CO¹³⁺ at a bond length of 1, lowest π state: a moment bootstrap for the energy, and which identities to add

An electron moves around two fixed nuclei on the z axis: A, of charge 8, at z = −0.5, and B, of charge 6, at z = 0.5. Its distances are a from A and b from B. E is the lowest level with angular momentum 1 about the z axis. In atomic units, without the constant Coulomb energy between A and B,
  H = −∇²/2 + V, with V = −8/a − 6/b.
A large variational calculation gives E ≈ −13.96759 (computed), and the continuum for this symmetry starts at 0. The task is to prove a lower bound without a basis set.

The configurations are |a − b| ≤ 1 ≤ a + b. Let c = (a² + b² − 1)/(2ab), the cosine of the angle between the directions to A and B. The lowest state is unique and has no nodes beyond those that its symmetry forces, so it is χ times a function of a and b, where χ = x + iy. As ∇²χ = 0, ∇²(χf) = χΔf, where Δf = ∇²f + 2∇χ·∇f/χ. Then
  |∇a|² = 1, |∇b|² = 1, ∇a·∇b = c, Δa = 4/a, Δb = 4/b.

Let ψ be the lowest state, ⟨X⟩ the mean of X with weight |ψ|², and g = ∇ ln(ψ/χ). For any function f, ⟨f(H − E)⟩ = 0, which after integrating by parts reads
  ⟨f|g|²/2 + f(V − E) − Δf/4⟩ = 0.
For any vector field Y, integrating by parts gives
  ⟨Y·g + div Y/2⟩ = 0,
where div includes the weight |χ|², so that div(h∇v) = ∇h·∇v + hΔv. Here Y and ∇f must stay bounded near the charges, have no jumps, and grow at most like a power, so that no boundary term is left. The bootstrap keeps a few of these identities, forgets that they come from a wave function, and allows any probability distribution of the configuration and of g that satisfies them. The bound is the lowest energy of any allowed distribution. An identity that this distribution already satisfies can't improve it alone. One that it violates may not either, if other distributions tie with it. To prove a bound, add the identities with multipliers, so that f and Y become sums. Completing the square in g gives
  ⟨f(V − E) − Δf/4 + div Y/2 − |Y|²/(2f)⟩ ≤ 0, provided that f ≥ 0.
So if the function in these brackets is nowhere negative with E₀ in place of E, then (E − E₀)⟨f⟩ ≥ 0, and E ≥ E₀. “Proved” means that this was verified rigorously for all configurations by Bernstein subdivision. Proved bounds are rounded down, and the gaps and their percentages come from the bounds and E as printed. Limits are for ε → 0⁺, and a vanishing probability can still add to a mean that is large there. The distributions are rounded, so they meet even the kept identities only to within about 3% of their terms.

Each round scans a list of 19 simple identities for single additions, taking each f with its matching Y. It also looks for groups, by adding all the identities up to some degree and, if they gain, dropping the least useful in turn. It sets aside additions that gain too little, are numerically doubtful, or would bring more than 6 new identities or 17 in all. Of the rest it keeps the one with the largest estimate of ln(old gap/new gap)/(n + 1), even if another has a better bound. Here n is the number of identities added, and the gap is to the computed E. Any other additions shown are picked afterwards, and only if their bounds are worse and don't nearly tie. The tests on the distributions also come afterwards, and play no part in the choice.

Start with (1), (2) and (3):
  (1) f = 1: ⟨|g|²⟩/2 − 8⟨1/a⟩ − 6⟨1/b⟩ − E = 0.
  (2) Y = ∇a: ⟨∇a·g⟩ + 2⟨1/a⟩ = 0.
  (3) Y = ∇b: ⟨∇b·g⟩ + 2⟨1/b⟩ = 0.
With f = 1 and Y = 4∇a + 3∇b, E ≥ −24.5 is proved, which leaves a gap of 11 to the computed E.
The allowed distribution with the lowest energy is about this one (computed), which no wave function has:
  probability 1 at a = 0.5, b = 1.5 (on the axis, on the side of A), with g = −4∇a − 3∇b
  probability 2.8ε at a = 1 + ε, b = ε (at B), with g = −4∇a − 3∇b
  probability 1.5ε at a = ε, b = 1 + ε (at A), with g = −4∇a − 3∇b

Round 1. Some of the candidate identities, tested on this distribution with E = −24.5:
  (4) f = b: ⟨b|g|²⟩/2 − ⟨1/b⟩ − 6 − 8⟨b/a⟩ − E⟨b⟩ = 0.
    Here the left side is 36.8 − 3.5 − 6.0 − 36.0 + 36.8 ≈ 28.1.
  (5) Y = b∇a: ⟨b∇a·g⟩ + 2⟨b/a⟩ + ⟨c⟩/2 = 0.
    Here the left side is −10.5 + 9.0 + 0.5 ≈ −1.0.
  (6) Y = a∇b: ⟨a∇b·g⟩ + 2⟨a/b⟩ + ⟨c⟩/2 = 0.
    Here the left side is −3.50 + 6.27 + 0.50 ≈ 3.27.
  (7) f = ab: ⟨ab|g|²⟩/2 − ⟨a/b⟩ − ⟨b/a⟩ − 6⟨a⟩ − 8⟨b⟩ − ⟨c⟩/2 − E⟨ab⟩ = 0.
    Here the left side is 18.4 − 3.1 − 4.5 − 3.0 − 12.0 − 0.5 + 18.4 ≈ 13.7.
  (8) Y = ab∇a: ⟨ab∇a·g⟩ + 5⟨b⟩/2 + ⟨ac⟩/2 = 0.
    Here the left side is −5.25 + 3.75 + 0.25 ≈ −1.25.
  (9) Y = ab∇b: ⟨ab∇b·g⟩ + 5⟨a⟩/2 + ⟨bc⟩/2 = 0.
    Here the left side is −5.25 + 1.25 + 0.75 ≈ −3.25.
  (10) Y = a∇a: ⟨a∇a·g⟩ + 5/2 = 0.
    Here the left side is −3.50 + 2.50 ≈ −1.00.
  (11) Y = b∇b: ⟨b∇b·g⟩ + 5/2 = 0.
    Here the left side is −10.5 + 2.5 ≈ −8.0.
Adding identities to those kept so far would give (computed):
  (7), (8) and (9): no gain (meaning under about 1% of what is left to gain)
  (4), (5), (6) and (10): E ≥ −14.3
  (4), (5) and (11): E ≥ −15.7
Keep (4), (5), (6) and (10). Leaving one of them out would give, for example (computed):
  (4), (5) and (6) alone: E ≥ −16.2
  (4), (5) and (10) alone: E ≥ −15.4
With f = 1 + 1.63b and Y = (3.7 − 3.33a + 7.7b)∇a + (1.55 + 3.8a)∇b, E ≥ −14.27 is proved, which leaves a gap of 0.30.
The allowed distribution with the lowest energy is about this one (computed), which no wave function has:
  probability 0.364 at a = 0.45, b = 1.45 (on the axis, on the side of A), with g = −3.97∇a − 0.97∇b
  probability 0.36 at a = 1.016, b = 0.476 (on the side of B), with g = −2.24∇a − 3.05∇b
  probability 0.24 at a = 0.38, b = 0.63 (on the side of A), with g = −3.59∇a − 1.48∇b
  probability 0.036 at a = 1.9, b = 0.9 (on the axis, on the side of B), with g = −1.74∇a − 3.55∇b

Round 2. Some of the candidate identities, tested on this distribution with E = −14.27:
  (7) as above.
    Here the left side is 5.46 − 1.10 − 1.76 − 4.13 − 7.06 − 0.13 + 7.57 ≈ −1.15.
  (8) as above.
    Here the left side is −2.16 + 2.21 + 0.12 ≈ 0.17.
  (9) as above.
    Here the left side is −2.02 + 1.72 + 0.23 ≈ −0.07.
  (11) as above.
    Here the left side is −3.11 + 2.50 ≈ −0.61.
  (12) f = a: ⟨a|g|²⟩/2 − ⟨1/a⟩ − 8 − 6⟨a/b⟩ − E⟨a⟩ = 0.
    Here the left side is 6.47 − 1.81 − 8.00 − 6.61 + 9.83 ≈ −0.12.
Adding identities to those kept so far would give (computed):
  (7), (8) and (9): E ≥ −14.109
  (11): E ≥ −14.189
  (12): E ≥ −14.248
Keep (7), (8) and (9). Leaving one of them out would give, for example (computed):
  (7) and (8) alone: no gain
  (7) and (9) alone: no gain
With f = 1 + 0.041b + 0.04ab and Y = (3.493 − 2.52a + 0.8b + 1.9ab)∇a + (0.736 + 2.8a − 2.1ab)∇b, E ≥ −14.114 is proved, which leaves a gap of 0.15.
The allowed distribution with the lowest energy is about this one (computed), which no wave function has:
  probability 0.755 at a = 0.488, b = 1.054 (on the side of A), with g = −3.84∇a − 0.96∇b
  probability 0.1 at a = 0.77, b = 0.27 (on the side of B), with g = −2.12∇a − 2.41∇b
  probability 0.092 at a = 1.96, b = 0.96 (on the axis, on the side of B), with g = −2.6∇a − 2.04∇b
  probability 0.043 at a = 0.23, b = 1.23 (on the axis, on the side of A), with g = −4.18∇a − 0.74∇b
  probability 0.01 at a = 1.6, b = 1.5 (on the side of B), with g = −4.51∇a − 0.15∇b
  probability 0.0036ε² at a = 1/ε + 1, b = 1/ε (far away, on the axis, on the side of B), with g = −47.5∇a + 52.5∇b

Round 3. Some of the candidate identities, tested on this distribution with E = −14.114:
  (13) Y = a²∇a: ⟨a²∇a·g⟩ + 3⟨a⟩ = 0.
    Here the left side is −2.51 + 1.95 ≈ −0.56.
  (11) as above.
    Here the left side is −2.55 + 2.50 ≈ −0.05.
Adding identities to those kept so far would give (computed):
  (13): E ≥ −14.045
  (11): no gain
Keep (13). With f = 1 + 0.12b + 0.046ab and Y = (3.68 − 2.08a + 0.9b − 0.34a² + 1.6ab)∇a + (0.54 + 2.9a − 1.5ab)∇b, E ≥ −14.049 is proved, which leaves a gap of 0.081.
The allowed distribution with the lowest energy is about this one (computed), which no wave function has:
  probability 0.5 at a = 0.357, b = 0.995 (on the side of A), with g = −3.84∇a − 0.92∇b
  probability 0.26 at a = 0.93, b = 1.34 (on the side of A), with g = −3.82∇a − 1.1∇b
  probability 0.21 at a = 1.054, b = 0.521 (on the side of B), with g = −2.26∇a − 2.55∇b
  probability 0.03 at a = 0.75, b = 0.25 (between A and B, on the side of B), with g = −2.36∇a − 2.34∇b

Round 4. Some of the candidate identities, tested on this distribution with E = −14.049:
  (14) f = ab²: ⟨ab²|g|²⟩/2 − 5⟨a⟩/2 − ⟨b²/a⟩ − 6⟨ab⟩ − 8⟨b²⟩ − ⟨bc⟩ − E⟨ab²⟩ = 0.
    Here the left side is 6.60 − 1.66 − 1.95 − 3.74 − 8.17 − 0.34 + 9.45 ≈ 0.19.
  (15) Y = ab²∇a: ⟨ab²∇a·g⟩ + 5⟨b²⟩/2 + ⟨abc⟩ = 0.
    Here the left side is −2.87 + 2.55 + 0.28 ≈ −0.04.
  (16) Y = ab²∇b: ⟨ab²∇b·g⟩ + 3⟨ab⟩ + ⟨b²c⟩/2 = 0.
    Here the left side is −2.06 + 1.87 + 0.21 ≈ 0.02.
  (11) as above.
    Here the left side is −2.41 + 2.50 ≈ 0.09.
  (17) Y = a²∇b: ⟨a²∇b·g⟩ + 2⟨a²/b⟩ + ⟨ac⟩ = 0.
    Here the left side is −1.70 + 1.49 + 0.25 ≈ 0.04.
Adding identities to those kept so far would give (computed):
  (14), (15) and (16): E ≥ −14.021
  (11): E ≥ −14.040
  (17): E ≥ −14.036
Keep (14), (15) and (16). Leaving one of them out would give, for example (computed):
  (14) and (15) alone: E ≥ −14.033
With f = 1 + 0.1738b − 0.29ab + 0.084ab² and Y = (3.6473 − 1.98a + 1.02b − 0.3a² + 0.5ab + 0.04ab²)∇a + (0.6 + 2.66a − 2ab + 0.4ab²)∇b, E ≥ −14.024 is proved, which leaves a gap of 0.056.
The allowed distribution with the lowest energy is about this one (computed), which no wave function has:
  probability 0.366 at a = 0.4, b = 1 (on the side of A), with g = −3.7∇a − 0.94∇b
  probability 0.25 at a = 1.09, b = 0.66 (on the side of B), with g = −2.31∇a − 2.38∇b
  probability 0.22 at a = 0.92, b = 1.36 (on the side of A), with g = −3.59∇a − 1.21∇b
  probability 0.066 at a = 0.27, b = 1.27 (on the axis, on the side of A), with g = −3.95∇a − 0.7∇b
  probability 0.057 at a = 0.725, b = 0.275 (between A and B, on the side of B), with g = −2.45∇a − 2.16∇b
  probability 0.041 at a = 0.35, b = 0.65 (between A and B, on the side of A), with g = −3.49∇a − 1.07∇b
  probability 0.01ε³ at a = 1/ε + 1, b = 1/ε (far away, on the axis, on the side of B), with g = −0.48∇a − 4.76∇b

Round 5. Some of the candidate identities, tested on this distribution with E = −14.024:
  (18) Y = b²∇b: ⟨b²∇b·g⟩ + 3⟨b⟩ = 0.
    Here the left side is −2.92 + 2.87 ≈ −0.05.
  (11) as above.
    Here the left side is −2.58 + 2.50 ≈ −0.08.
  (17) as above.
    Here the left side is −1.78 + 1.53 + 0.25 ≈ 0.00.
  (12) as above.
    Here the left side is 5.60 − 1.82 − 8.00 − 5.37 + 9.74 ≈ 0.15.
  (19) f = a²: ⟨a²|g|²⟩/2 − 5/2 − 6⟨a²/b⟩ − 8⟨a⟩ − E⟨a²⟩ = 0.
    Here the left side is 4.76 − 2.50 − 4.60 − 5.56 + 8.16 ≈ 0.26.
Adding identities to those kept so far would give (computed):
  (18): no gain
  (11): E ≥ −14.015
  (17): no gain
  (12): E ≥ −14.007
  (17) and (19): E ≥ −14.007
  (11) and (12): E ≥ −14.002
Keep (11) and (12). With f = 1 + 0.24a + 0.303b − 0.826ab + 0.35ab² and Y = (3.0385 − 0.96a + 2.1b − 0.16a² − 1.6ab + ab²)∇a + (1.0864 + 2.44a − 0.14b − 2.6ab + 0.84ab²)∇b, E ≥ −14.003 is proved, which leaves a gap of 0.035.
One more round was tried, but did not end in a better proved bound.

With 16 identities, the gap is 0.34% of the first one, and 0.25% of the binding energy.